Sharing the kinetic energy among the terms of the potential −0.25/r + ln r + 10√r + r^(3/2)

In the continuum in three dimensions, H = −∇² + V(r) (ħ = 1, mass ½), with V(r) = −0.25/r + ln r + 10√r + r^(3/2). Bound the lowest level E for ℓ = 0, ℓ = 2 and ℓ = 4 by splitting H into four one-term problems. Errors, in brackets, are relative to the kinetic energy.

Bounds are rounded outwards (lower ones down, upper ones up), and the scaled levels ε are rounded down. Errors come from the printed numbers.

Give each term a share x of T = −∇². The lowest level of a sum is at least the sum of the lowest levels, which by scaling are 0.0625ε/x for −0.25/r, [ε − ½ ln(1/x)] for ln r, 10^(4/5) x^(1/5) ε for 10√r and x^(3/7) ε for r^(3/2). Each ε is the level for coefficients of unit size. It depends on λ, where the centrifugal term is (λ² − ¼)/r². For −1/r, ε = −1/(1 + 2λ)². Validated node counts bound ε from below in the other cases. The best shares make ⟨T⟩ equal in the pieces' own ground states. Next, λ²/r² can have its own shares y, so that a piece's kinetic part is proportional to x(−d²/dr² − 1/(4r²)) + yλ²/r², and its own λ is λ√(y/x). The best y make the pieces agree on ⟨1/r²⟩ too. Moments are uncertified, as is a piece's slack, which is its energy in the true state minus its lowest level. Errors are measured from the middle of the true level's interval.

For ℓ = 0, λ = 0.5, and the true level has 11.648732 < E < 11.648733, ⟨T⟩ ≈ 3.36 and ⟨1/r²⟩ ≈ 5.17. With ε = −0.25, 1.04433, 1.83339 and 2.70809, equal shares give −0.063 + 0.351 + 8.767 + 1.495, or E ≥ 10.55 (33%), and ⟨T⟩ ≈ 0.250, 2.00, 7.01 and 2.56. Shares 0.0682, 0.149, 0.6268 and 0.156 give −0.2291 + 0.0924 + 10.5361 + 1.2214, or E ≥ 11.620 (0.86%), with ⟨T⟩ ≈ 3.36, 3.36, 3.36 and 3.36, and ⟨1/r²⟩ ≈ 6.72, 5.46, 5.12 and 4.64. With both kinds of share:
term | x | y | own λ | ε | level | ⟨1/r²⟩ | share of slack
−0.25/r | 0.042 | 0.105 | 0.79057 | −0.150099 | −0.2234 | 5.21 | 46%
ln r | 0.14 | 0.164 | 0.54116 | 1.07725 | 0.0942 | 5.19 | 13%
10√r | 0.638 | 0.607 | 0.48770 | 1.82651 | 10.5338 | 5.20 | 1%
r^(3/2) | 0.18 | 0.124 | 0.41500 | 2.57117 | 1.2330 | 5.19 | 40%
This sums to E ≥ 11.637 (0.35%), so y removes 59% of the error. The radial function exp(−½(r/b)²) has ⟨H⟩ ≈ 1.5/b² − 0.282095/b + 0.018245 + ln b + 10.3705√b + 1.27846b^(3/2). At b = 0.669 that is 3.3515 − 0.4217 − 0.3837 + 8.4823 + 0.6996, so E ≤ 11.728 (2.4%). The radial function exp(−½(r/b)^1.6) has ⟨H⟩ ≈ 0.97796565/b² − 0.237665/b + 0.211775 + ln b + 11.478164√b + 1.776981b^(3/2). At b = 0.54 that is 3.353792 − 0.440120 − 0.404411 + 8.434693 + 0.705137, so E ≤ 11.64910 (0.011%).

For ℓ = 2, λ = 2.5, and the true level has 19.23395 < E < 19.23396, ⟨T⟩ ≈ 5.04 and ⟨1/r²⟩ ≈ 0.606. With ε = −1/36, 2.0133, 2.65756 and 5.70515, equal shares give −0.007 + 1.320 + 12.708 + 3.149, or E ≥ 17.17 (41%), and ⟨T⟩ ≈ 0.0278, 2.00, 10.2 and 5.40. Shares 0.0186, 0.0992, 0.6002 and 0.282 give −0.0933 + 0.8580 + 15.1406 + 3.3163, or E ≥ 19.221 (0.26%), with ⟨T⟩ ≈ 5.02, 5.04, 5.05 and 5.04, and ⟨1/r²⟩ ≈ 0.669, 0.627, 0.612 and 0.586. With both kinds of share:
term | x | y | own λ | ε | level | ⟨1/r²⟩
−0.25/r | 0.0079 | 0.0216 | 4.1338 | −0.0116429 | −0.09211 | 0.609
ln r | 0.079 | 0.106 | 2.8959 | 2.12941 | 0.86026 | 0.605
10√r | 0.5731 | 0.6094 | 2.5780 | 2.68249 | 15.14203 | 0.607
r^(3/2) | 0.34 | 0.263 | 2.1988 | 5.27424 | 3.32174 | 0.607
This sums to E ≥ 19.2319 (0.041%), so y removes 84% of the error. The radial function r² exp(−½(r/b)^1.6) has ⟨H⟩ ≈ 1.895824/b² − 0.112864/b + 0.848306 + ln b + 15.47073√b + 3.96375b^(3/2). At b = 0.613 that is 5.04518 − 0.18412 + 0.35892 + 12.11270 + 1.90238, so E ≤ 19.2351 (0.023%).

For ℓ = 4, λ = 4.5, and the true level has 24.620367 < E < 24.620368, ⟨T⟩ ≈ 6.50 and ⟨1/r²⟩ ≈ 0.271. With ε = −0.01, 2.49711, 3.21233 and 8.45069, equal shares give −0.003 + 1.804 + 15.361 + 4.665, or E ≥ 21.82 (43%), and ⟨T⟩ ≈ 0.0100, 2.00, 12.3 and 8.00. Shares 0.0098, 0.0769, 0.5543 and 0.359 give −0.06378 + 1.21449 + 18.01230 + 5.44776, or E ≥ 24.6107 (0.15%), with ⟨T⟩ ≈ 6.51, 6.50, 6.50 and 6.50, and ⟨1/r²⟩ ≈ 0.289, 0.277, 0.273 and 0.266. With both kinds of share:
term | x | y | own λ | ε | level | ⟨1/r²⟩
−0.25/r | 0.0038 | 0.0108 | 7.5863 | −0.00382328 | −0.06288 | 0.270
ln r | 0.058 | 0.0804 | 5.2982 | 2.6396 | 1.21594 | 0.271
10√r | 0.5082 | 0.5628 | 4.7356 | 3.26873 | 18.01300 | 0.271
r^(3/2) | 0.43 | 0.346 | 4.0366 | 7.82964 | 5.45327 | 0.271
This sums to E ≥ 24.6193 (0.016%), so y removes 89% of the error. The radial function r⁴ exp(−½(r/b)^1.7) has ⟨H⟩ ≈ 3.325681/b² − 0.0899807/b + 1.05177 + ln b + 17.040318√b + 5.1537673b^(3/2). At b = 0.715 that is 6.505318 − 0.125847 + 0.716297 + 14.408896 + 3.115903, so E ≤ 24.62057 (0.0031%).